Lowest level of a pentomino with free and hard walls

· A ·
B C D
· E ·

In the union of these 5 unit squares, a particle has the energy ∫|∇ψ|² + ∮αψ², so that ∂ψ/∂n + αψ = 0 on the boundary. Here α = ∞ (hard, ψ = 0) along the right of E, the left of A and the top of A; and α = 0 (free, or Neumann) on every other wall. Bound the lowest eigenvalue λ, in the continuum. Which shared edges matter most to the lower bound?

Bounds are rounded outwards (lower ones down, upper ones up). Gaps and losses come from the printed bounds.

Along a straight run of squares, the energy per unit probability is at least the lowest level of an interval with the same length and end coefficients.

direction | runs | length | α at the ends | level ≥
along x | A, E | 1 | 0, ∞ | 2.467
along x | BCD | 3 | 0, 0 | 0
along y | ACE | 3 | 0, ∞ | 0.274
along y | B, D | 1 | 0, 0 | 0

No square's two runs are cheaper than B's, so slicing gives only λ ≥ 0.

From above, try a piecewise bilinear ψ with these corner values:

 ·  0  0  ·
19  0 10 14
17 12  0 16
 ·  7  0  ·

Summed over A to E, ∫|∇ψ|² = (400 + 1210 + 496 + 840 + 604)/6 = 1775/3 and ∫ψ² = (400 + 5740 + 1216 + 3984 + 1108)/36 = 3112/9. So λ ≤ 5325/3112 ≤ 1.712.

Hersch's method gives each shared edge its own number p, and adds p∫ψ² over that edge to the energy on one side and −p∫ψ² on the other, which changes nothing in total. Each square then separates into intervals with these Robin coefficients at their ends (α at walls), and λ is at least the lowest square's level. The table gives each interval's two coefficients and its ground state, with rounded constants and coordinates measured within the square, and adds up the exact levels, each rounded down.

square | x ends: ground state | y ends: ground state | level ≥
A | (∞, 0): sin(πx/2) | (−1.5, ∞): sinh(1.29(1−y)) | 2.467 − 1.659 = 0.808
B | (0, 0.7): cos(0.751x) | (0, 0): 1 | 0.563
C | (−0.7, −0.7): cosh(1.26x − 0.63) | (1.2, 1.5): cos(1.48y − 0.68) | −1.580 + 2.178 = 0.598
D | (0.7, 0): cos(0.751(1−x)) | (0, 0): 1 | 0.563
E | (0, ∞): cos(πx/2) | (0, −1.2): cosh(1.37y) | 2.467 − 1.869 = 0.598

Hence λ ≥ 0.563, set by B and D. Subdividing tightens this. Each row below uses the optimal p on its grid for the lower bound, and Rayleigh–Ritz with piecewise biquadratic functions for the upper one. Graded parts grow as 1:3:5:… from both ends.

parts per side | numbers p | functions | lower | upper | gap/upper | time
1 | 4 | 25 | 0.579 | 1.098 | 47% | 8 ms
2 equal | 28 | 91 | 0.633 | 1.013 | 38% | 10 ms
4 graded | 136 | 343 | 0.747 | 0.924 | 19% | 30 ms
8 graded | 592 | 1327 | 0.812 | 0.890 | 8.8% | 70 ms
16 graded | 2464 | 5215 | 0.844 | 0.877 | 3.8% | 0.3 s

The undivided squares give 0.5790 with optimal p. Here one edge at a time is held at p = 0, a plain Neumann cut, and the others are re-optimized.

edge | size of its best p | λ ≥ | loss
B–C or C–D | 0.72 | 0 | 0.5790
A–C | 1.56 | 0.2728 | 0.3062
C–E | 1.21 | 0.3060 | 0.2730

The largest p, 1.56 at A–C, isn't the most needed: its two squares hold 17% of the best trial state, and those of B–C hold 56%.